Lower bounds from spin-reflection positivity for a C₁₂H₈ hydrocarbon with two squares and one hexagon in the extended Hubbard model

The molecule is C₁₂H₈, with the SMILES C=CC1=C2C=CC2=CC2=CC=C12. Its 12 carbons, numbered in that order, have one π orbital each, and the 14 bonds are 1–2–…–12, 3–12, 4–7 and 9–12. The Hamiltonian is H = −t Σ hᵢⱼ + U Σ nᵢ↑nᵢ↓ + V Σ (nᵢ − 1)(nⱼ − 1), where hᵢⱼ = Σσ (c†ᵢσ cⱼσ + h.c.) hops along a bond. Here t = 1, U = 4 and V = 1 on the bonds, so energies are in units of t.

E(M) is the lowest energy of this finite lattice model with 12 π electrons and Sᶻ = M, that is, with total spin at least M. We certify these energies and the spin gap.

Bounds are rounded outwards (lower ones down, upper ones up), unless marked ≈. Differences and percentages come from the printed numbers, and errors marked < are rounded up.

Atoms 1, 3, 5, 7, 9 and 11 form one sublattice, against six in the other, and we start from half the difference, M = 0. Exchange particles and holes for the down spins, with a sign on one sublattice. A state becomes a 924×924 matrix W, indexed by the occupations a of six up electrons and b of six down holes. H acts as L(W) = TW + WT + D∘W, where T is the spinless hopping, ∘ multiplies entries, and D(a, b) = ½Σᵢⱼ Vᵢⱼ(aᵢ − bᵢ)(aⱼ − bⱼ) with Vᵢᵢ = 4. Moving one electron from atom 1 to 2 costs D = 4 − 1 = 3. The matrix V has no eigenvalue below 1.46, so the cross term −a·Vb is minus a Gram matrix.

Replacing a Hermitian W by |W| can't raise that term and changes no other, so some lowest state has W₀ ⪰ 0 (Lieb). If W ≻ 0 and L(W) ⪰ eW, then E(0) tr(W₀W) = tr(W₀L(W)) ≥ e tr(W₀W). This matrix form of Barta's bound needs only 924×924 factorizations for 853,776 amplitudes. The Hückel levels are ±2.534, ±2, ±1.566, ±0.903, ±0.558 and 0 (twice). W = 1 has L(W) = 2T, so the lowest six give e ≈ 2×(−7.561) = −15.122. The best determinant found gives −7.45505 and a converged Lanczos vector −8.48860. Errors below are measured from the latter, as shares of the correlation energy between the two, 1.03355.

The matrix exp(−βT) is a projected spin-density-wave state, and multiplying its entries by exp(−gD), a Jastrow factor, keeps it positive. With tr W² = 1 and δ = 10⁻⁷ added to the diagonal, the largest e and the Rayleigh quotient bracket E(0) (a dash is below −100):

β | g = 0 | g = 0.05 | g = 0.1 | g = 0.2 | g = 0.3
0.3 | [−10.7, −6.3] | [−11.1, −5.8] | [−11.5, −5.2] | [−12.2, −4.2] | [−12.9, −3.2]
0.5 | [−14.1, −7.55] | [−9.9, −7.3] | [−10.1, −7.0] | [−11.0, −5.9] | [−11.9, −4.8]
0.7 | [−46, −7.69] | [−15.6, −7.88] | [−9.42, −7.79] | [−10.3, −7.0] | [−11.2, −5.9]
1.5 | [–, −6.7] | [−52, −7.60] | [−22, −8.10] | [−10.5, −8.24] | [−10.5, −7.56]
3 | [–, −6.0] | [−67, −7.1] | [−33, −7.77] | [−16.1, −8.25] | [−13.1, −7.83]
10 | [–, −5.8] | [−93, −6.8] | [−55, −7.56] | [−43, −8.13] | [−42, −7.80]

The best lower bound here, at β = 0.7 and g = 0.1, errs by 90%, and the best upper bound, at β = 3 and g = 0.2, by 23%. The latter state's own lower bound is worse than that of W = 1. Lanczos vectors grown from W = 1 needn't be positive, so δ is tuned for their lower bounds.

steps | least eigenvalue of W | δ | E(0) ≥ | error | E(0) ≤ | error
4 | −0.02 | 0.03 | −10.68 | 212% | −7.184 | 126%
8 | −0.006 | 0.03 | −10.10 | 156% | −8.261 | 22%
12 | −0.004 | 0.03 | −11.56 | 297% | −8.456 | 3.2%
16 | −9×10⁻⁴ | 0.01 | −10.99 | 242% | −8.4851 | 0.34%
24 | −6×10⁻⁵ | 0.001 | −9.07 | 56% | −8.48856 | 0.0039%
32 | −5×10⁻⁶ | 10⁻⁴ | −8.571 | 8.0% | −8.48860 | <0.0010%

After 92 Lanczos steps, W's eigenvalues begin 0.599, 0.503, 0.239, 0.192 and 0.173. With δ = 10⁻⁹ it proves −8.48861 ≤ E(0) ≤ −8.48860, in 11 s. Other sectors go the same way.

M | size of W | free electrons | E(M) ≥ | E(M) ≤ | E(M) − E(M − 1)
0 | 924 | −15.122 | −8.4887 | −8.4886 | –
1 | 792 | −15.122 | −8.2504 | −8.2503 | [0.2382, 0.2384]
2 | 495 | −14.006 | −7.5992 | −7.5991 | [0.6511, 0.6513]
3 | 220 | −12.200 | −6.6194 | −6.6193 | [0.9797, 0.9799]
4 | 66 | −9.068 | −4.9287 | −4.9285 | [1.6906, 1.6909]
5 | 12 | −5.068 | −2.6273 | −2.6272 | [2.3012, 2.3015]
6 | 1 | 0.000 | 0.0000 | 0.0000 | [2.6272, 2.6273]

So the ground state is a singlet, and the lowest state of higher spin is 0.2382 to 0.2384 above it, against 0.000 for free electrons.